Random pinning in a harmonic Lieb lattice: the zero-point energy

Atoms of mass 1 (A) and 1/4 (B) on the infinite Lieb lattice (A sites at the corners of squares and B sites on their edges) have one displacement x each. An A site (1/3 of all) has 4 neighbours, and a B site has 2 neighbours. A bond costs ½K(x_i − x_j)², with K = 1, and each A site has a tether 2x². Independently, with probability 1/5, each tether has its stiffness multiplied by 9.
Bound the quantum ground-state energy per atom, e, with ħ = 1.

Bounds and ranges, including those in percent, are rounded outwards (lower ends down, upper ends up). Gaps and other percentages come from the printed bounds.

Let ξ = 1 or 9 be the factor on a tether's stiffness, so that ξ_k = ⟨ξᵏ⟩ = 2.6, 17, 146.6, 1313. With D the force-constant matrix in mass-weighted coordinates, e = ½ tr √D per atom. This is 1.381164 to 1.381165 if every ξ = 1, and 1.988597 to 1.988598 if every ξ = 9. It is jointly concave in the ξ's and, as a trace norm, jointly convex in their square roots. By Jensen's inequality, the uniform crystal with ξ = 2.6 gives e ≤ 1.5554, and that with ξ = 1.96 = ⟨√ξ⟩² gives e ≥ 1.4927. Raising one ξ lowers D^(−1/2), and with it the slope of e in any other, so e is also concave in the probability. Two pure domains thus give e ≥ 4/5 × 1.381164 + 1/5 × 1.988597 ≥ 1.5026.

At most μ₀ = 1 mode per atom can have ω > 0. The moments μ_k = tr Dᵏ per atom are sums over closed walks on the atoms. Staying has the weight (4 + 4ξ)/m on A and 2/m on B, and stepping along a bond −K/m. Using one tether j times brings a factor ξ_j:
μ₁ = 20/3 + (4/3)ξ₁ = 152/15
μ₂ = 176/3 + (32/3)ξ₁ + (16/3)ξ₂ = 2656/15
μ₃ = 1664/3 + 128ξ₁ + 64ξ₂ + (64/3)ξ₃ = 76544/15
μ₄ = 16256/3 + (5120/3)ξ₁ + (2560/3)ξ₂ + (1024/3)ξ₃ + (256/3)ξ₄ = 186444.8

Now 2e sums ω over the modes, and μ_k sums ω²ᵏ. By Hölder's inequality, e ≤ ½√(μ₀μ₁) ≤ 1.5917 and e ≥ ½√(μ₁³/μ₂) ≥ 1.2120. Polynomials that are nonnegative for ω ≥ 0 and have no odd power beyond ω, summed over the modes, do better:
(ω − 3)²(ω − 6)²(ω² + 18ω + 99) = ω⁶ − 108ω⁴ + 6075ω² − 26244ω + 32076 ≥ 0, so 52488e ≤ 32076μ₀ + 6075μ₁ − 108μ₂ + μ₃, or e ≤ 1.5169.
ω(ω − 3)²(ω − 6)²(11ω³ + 198ω² + 1251ω + 2916) = 11ω⁸ − 1026ω⁶ + 33291ω⁴ − 539460ω² + 944784ω ≥ 0, so 1889568e ≥ 539460μ₁ − 33291μ₂ + 1026μ₃ − 11μ₄, or e ≥ 1.4588.

Such polynomials with n double roots need the moments up to μ_2n, and the best roots are Gauss nodes. The moments are exact, from an expansion in the fluctuations of ξ with the listed number of terms.
n | μ_2n/μ_(2n−1) | terms | e ≥ | e ≤ | gap/upper bound | seconds from n − 1 to n
2 | 36.5 | 25 | 1.464 | 1.515 | 3.4% | 0.001
3 | 40.2 | 59 | 1.4969 | 1.5037 | 0.45% | 0.001
4 | 40.5 | 129 | 1.50143 | 1.50283 | 0.093% | 0.002
5 | 40.5 | 263 | 1.50242 | 1.50279 | 0.025% | 0.003
6 | 40.5 | 516 | 1.502679 | 1.502758 | 0.0053% | 0.003
8 | 40.5 | 1898 | 1.502747 | 1.502753 | 0.00040% | 0.007
In all, 1.502747 ≤ e ≤ 1.502753.

The random mixture lies 0.006% to 0.007% above two pure domains. At other probabilities, with n = 15:
probability | μ₁ | μ₂ | e ≥ | e ≤ | excess over domains
0.1 | 136/15 | 1888/15 | 1.441964 | 1.441965 | 0.003% to 0.005%
0.25 | 32/3 | 608/3 | 1.533140 | 1.533141 | 0.007% to 0.008%
0.5 | 40/3 | 992/3 | 1.685037 | 1.685038 | 0.009% to 0.010%
0.75 | 16 | 1376/3 | 1.836856 | 1.836857 | 0.006% to 0.007%
0.9 | 17.6 | 8032/15 | 1.927910 | 1.927911 | 0.002% to 0.003%